Two fermions and an impurity in a one-dimensional trap

Two identical fermions A of mass 3 and an atom B of mass 4 move on a continuous line, each in a harmonic trap with ħ = ω = 1. Pairs repel by gδ(x − x′), with g(AB) = 3. E is the second level of even parity of the internal motion, without the centre of mass's ½.

Bounds are rounded outwards (lower ones down, upper ones up). Gaps come from the printed numbers.

In mass-scaled coordinates this is a plane oscillator, where a pair of reduced mass μ makes a δ line of strength γ = g√μ: 3√(12/7) = 3.9279 for AB. Each ordering fills a wedge of angle φ, with cos²φ = (3/2) × (12/7)/3² = 2/7 (57.69°) for AAB and cos²φ = (12/7) × (12/7)/4² = 9/49 (64.62°) for ABA. Free levels are 3, 5, 5, 7, 7, 7, 9, 9, …, and hard cores on all three pairs give 3 + 180°/57.69° in AAB, so 5 ≤ E ≤ 6.121.

In the free states with (3, 1) and (1, 3) quanta along and across AA, √π V = 2 × 3.9279 × [[115/343, 40/343], [40/343, 190/343]] ≈ [[2.634, 0.916], [0.916, 4.352]], with eigenvalues 2.237 and 4.749, so first order estimates 5 + 2.237/√π = 6.262, beyond even the hard-core value.

Weinstein weakens each line by letting it act on only n Hermite modes. With G their free resolvent, each negative eigenvalue of 1/γ + G(ε) is a level lifted above ε. One mode for each line lifts this level by less than 0.01.

Rayleigh–Ritz with polynomials in each wedge's polar coordinates gives upper bounds. Gaps are relative to the shift from 5, about 0.816.
n | trial functions | lower | upper | gap | time
1 | hard cores | 5.00 | 6.13 | 138% | 40 ms
2 | hard cores | 5.24 | 6.13 | 109% | 50 ms
4 | 36 | 5.8158 | 5.8231 | 0.89% | 50 ms
8 | 78 | 5.8158947 | 5.8158966 | 0.00023% | 60 ms
16 | 170 | 5.81589622 | 5.81589635 | 1.6×10⁻⁵% | 0.10 s
So 5.81589622 ≤ E ≤ 5.81589635.

The same methods enclose the other low levels of this symmetry.
level | free | bounds (lower at n = 8) | all cores hard
lowest | 3 | [3.879195, 3.879197] | 1 + 180°/57.69° ≈ 4.120 in AAB
third | 5 | [6.017537, 6.017538] | 1 + 360°/64.62° ≈ 6.571 in ABA
fourth | 7 | [7.084772, 7.084773] | 1 + 360°/57.69° ≈ 7.240 in AAB
fifth | 7 | [7.765323, 7.765329] | 5 + 180°/57.69° ≈ 8.120 in AAB
sixth | 7 | [7.990707, 7.990713] | 3 + 360°/64.62° ≈ 8.571 in ABA

Scaling all couplings:
g(AB) | lower at n = 16 | upper
0.3 | 5.1277097 | 5.1277098
1.5 | 5.5609062 | 5.5609064
6 | 5.9673918 | 5.9673921
30 | 6.0898789 | 6.0898793